Sobolev-type inequalities for a quadratic-plus-quartic potential in four dimensions

(a) A particle in four dimensions has H = −∇² + V with V = 9r⁴ + 4r² (ħ²/2m = 1). E₀ is its lowest energy. Bound E₀ from below by integrals over the classically allowed region.
(b) E₀ is its lowest energy with angular momentum ℓ = 2. The rest is as in (a).
(c) E₀ is its lowest energy with angular momentum ℓ = 3. The rest is as in (a).

Bounds are rounded outwards (lower ones down, upper ones up), and integrals are rounded up. Gaps and percentages come from the rounded numbers as printed.

(a) The ground state has no node, so work among radial states. Here ∇²ψ = ψ″ + 3ψ′/r, with weight r³.

On the line, a well −v binds with energy at most κ², where κ^(2p − 1) = Cₚ∫vᵖ, C₁ = 1/2, C₂ = 3/16 and C₃ = 5/36 (Keller's sharp form of Sobolev's inequality). In the variable ln r, H ≥ μ says that the well r²(μ − V) binds with κ ≤ 1. V increases, so for μ = V(R) it is enough that Cₚ∫r^(2p − 1)(μ − V)ᵖ dr over (0, R) is at most 1.

With r = Rs, μ − V = a(1 − s⁴) + b(1 − s²), where a = 9R⁴ and b = 4R². Let Iₚ = ∫r^(2p − 1)(μ − V)ᵖ over (0, R).

I₁ = R²(a/3 + b/4) = 3R⁶ + R⁴. At R = 0.88, with each term rounded up, that is at most 1.394 + 0.6 = 1.994, within the allowed 2, so E₀ ≥ 9·0.88⁴ + 4·0.88² > 8.49.

I₂ = R⁴(a²/12 + 7ab/60 + b²/24) = 27R¹²/4 + 21R¹⁰/5 + 2R⁸/3. At R = 0.93, with each term rounded up, that is at most 2.826 + 2.033 + 0.374 = 5.233, within the allowed 16/3, so E₀ ≥ 9·0.93⁴ + 4·0.93² > 10.19.

I₃ = R⁶(8a³/315 + 29a²b/560 + ab²/28 + b³/120) = 648R¹⁸/35 + 2349R¹⁶/140 + 36R¹⁴/7 + 8R¹²/15. At R = 0.89, with each term rounded up, that is at most 2.273 + 2.601 + 1.007 + 0.132 = 6.013, within the allowed 36/5, so E₀ ≥ 9·0.89⁴ + 4·0.89² > 8.81.

Upper bound. The mean energy of any trial state is at least E₀. The state ψ = e^(−ar²/2) has ⟨rⁿ⁺²⟩/⟨rⁿ⟩ = (n + 4)/(2a), and kinetic energy 2a. So ⟨H⟩ = 2a + 54/a² + 8/a, which has a minimum near a = 4.13, and a = 4 gives E₀ ≤ 8 + 27/8 + 2 = 107/8 < 13.38.

So 10.19 ≤ E₀ ≤ 13.38, a gap of 24% of the zero-point energy. Numerically (uncertified) E₀ ≈ 13.283. On the same scale the lower bounds 8.49, 10.19 and 8.81 miss it by 36%, 23% and 34%, and the upper by 0.73%.

(b) Writing ψ = r²Yf(r), with Y a spherical harmonic, makes f a radial function in 8 dimensions, with ∇²f = f″ + 7f′/r and weight r⁷.

In the variable ln r, H ≥ μ says that the well r²(μ − V) binds with κ ≤ 3. V increases, so for μ = V(R) it is enough that Cₚ∫r^(2p − 1)(μ − V)ᵖ dr over (0, R) is at most 3^(2p − 1).

With r = Rs, μ − V = a(1 − s⁴) + b(1 − s²), where a = 9R⁴ and b = 4R².

I₁ = R²(a/3 + b/4) = 3R⁶ + R⁴. At R = 1.05, with each term rounded up, that is at most 4.021 + 1.216 = 5.237, within the allowed 6, so E₀ ≥ 9·1.05⁴ + 4·1.05² > 15.349.

I₂ = R⁴(a²/12 + 7ab/60 + b²/24) = 27R¹²/4 + 21R¹⁰/5 + 2R⁸/3. At R = 1.25, with each term rounded up, that is at most 98.3 + 39.2 + 4 = 141.5, within the allowed 144, so E₀ ≥ 9·1.25⁴ + 4·1.25² = 7225/256 > 28.222.

I₃ = R⁶(8a³/315 + 29a²b/560 + ab²/28 + b³/120) = 648R¹⁸/35 + 2349R¹⁶/140 + 36R¹⁴/7 + 8R¹²/15. At R = 1.249, with each term rounded up, that is at most 1014 + 589 + 116 + 8 = 1727, within the allowed 8748/5, so E₀ ≥ 9·1.249⁴ + 4·1.249² > 28.142.

Upper bound. The state f = e^(−ar²/2) has ⟨rⁿ⁺²⟩/⟨rⁿ⟩ = (n + 8)/(2a), and kinetic energy 4a. So ⟨H⟩ = 4a + 180/a² + 16/a, which has a minimum near a = 4.78, and a = 5 gives E₀ ≤ 20 + 36/5 + 16/5 = 152/5 = 30.4.

A more flexible state does better. Take f = (1 + 3r²/2)φ with φ = e^(−3r²), so that f′/φ = −9r³ − 3r. Averaging over the normalized φ², ⟨rⁿ⁺²⟩/⟨rⁿ⟩ = (n + 8)/12, so ⟨r²⟩ = 2/3, ⟨r⁴⟩ = 5/9, ⟨r⁶⟩ = 5/9 and ⟨r⁸⟩ = 35/54. Then
  norm = ⟨9r⁴/4 + 3r² + 1⟩ = 5/4 + 2 + 1 = 17/4
  kinetic = ⟨81r⁶ + 54r⁴ + 9r²⟩ = 45 + 30 + 6 = 81
  potential = ⟨81r⁸/4 + 36r⁶ + 21r⁴ + 4r²⟩ = 105/8 + 20 + 35/3 + 8/3 = 1139/24
and E₀ ≤ (81 + 1139/24)/(17/4) = 3083/102 < 30.226.

So 28.222 ≤ E₀ ≤ 30.226, a gap of 6.6% of the height above the bottom of the well. Numerically (uncertified) E₀ ≈ 30.2152. On the same scale the lower bounds 15.349, 28.222 and 28.142 miss it by 49%, 6.6% and 6.9%, and the upper bounds 30.400 and 30.226 by 0.61% and 0.036%.

(c) Writing ψ = r³Yf(r), with Y a spherical harmonic, makes f a radial function in 10 dimensions, with ∇²f = f″ + 9f′/r and weight r⁹.

In the variable ln r, H ≥ μ says that the well r²(μ − V) binds with κ ≤ 4. V increases, so for μ = V(R) it is enough that Cₚ∫r^(2p − 1)(μ − V)ᵖ dr over (0, R) is at most 4^(2p − 1).

With r = Rs, μ − V = a(1 − s⁴) + b(1 − s²), where a = 9R⁴ and b = 4R².

I₁ = R²(a/3 + b/4) = 3R⁶ + R⁴. At R = 1.1, with each term rounded up, that is at most 5.315 + 1.465 = 6.78, within the allowed 8, so E₀ ≥ 9·1.1⁴ + 4·1.1² > 18.01.

I₂ = R⁴(a²/12 + 7ab/60 + b²/24) = 27R¹²/4 + 21R¹⁰/5 + 2R⁸/3. At R = 1.35, with each term rounded up, that is at most 247.4 + 84.5 + 7.4 = 339.3, within the allowed 1024/3, so E₀ ≥ 9·1.35⁴ + 4·1.35² > 37.18.

I₃ = R⁶(8a³/315 + 29a²b/560 + ab²/28 + b³/120) = 648R¹⁸/35 + 2349R¹⁶/140 + 36R¹⁴/7 + 8R¹²/15. At R = 1.359, with each term rounded up, that is at most 4629 + 2272 + 377 + 22 = 7300, within the allowed 36864/5, so E₀ ≥ 9·1.359⁴ + 4·1.359² > 38.08.

Upper bound. Take f = φ = r e^(−3r²), so that f′/φ = 1/r − 6r. Averaging over the normalized φ², ⟨rⁿ⁺²⟩/⟨rⁿ⟩ = (n + 12)/12, so ⟨1/r²⟩ = 6/5, ⟨r²⟩ = 1 and ⟨r⁴⟩ = 7/6. Then
  kinetic = ⟨36r² − 12 + 1/r²⟩ = 36 − 12 + 6/5 = 126/5
  potential = ⟨9r⁴ + 4r²⟩ = 21/2 + 4 = 29/2
and E₀ ≤ 126/5 + 29/2 = 397/10 = 39.7.

So 38.08 ≤ E₀ ≤ 39.70, a gap of 4.1% of the height above the bottom of the well. Numerically (uncertified) E₀ ≈ 39.648. On the same scale the lower bounds 18.01, 37.18 and 38.08 miss it by 55%, 6.2% and 4.0%, and the upper by 0.13%.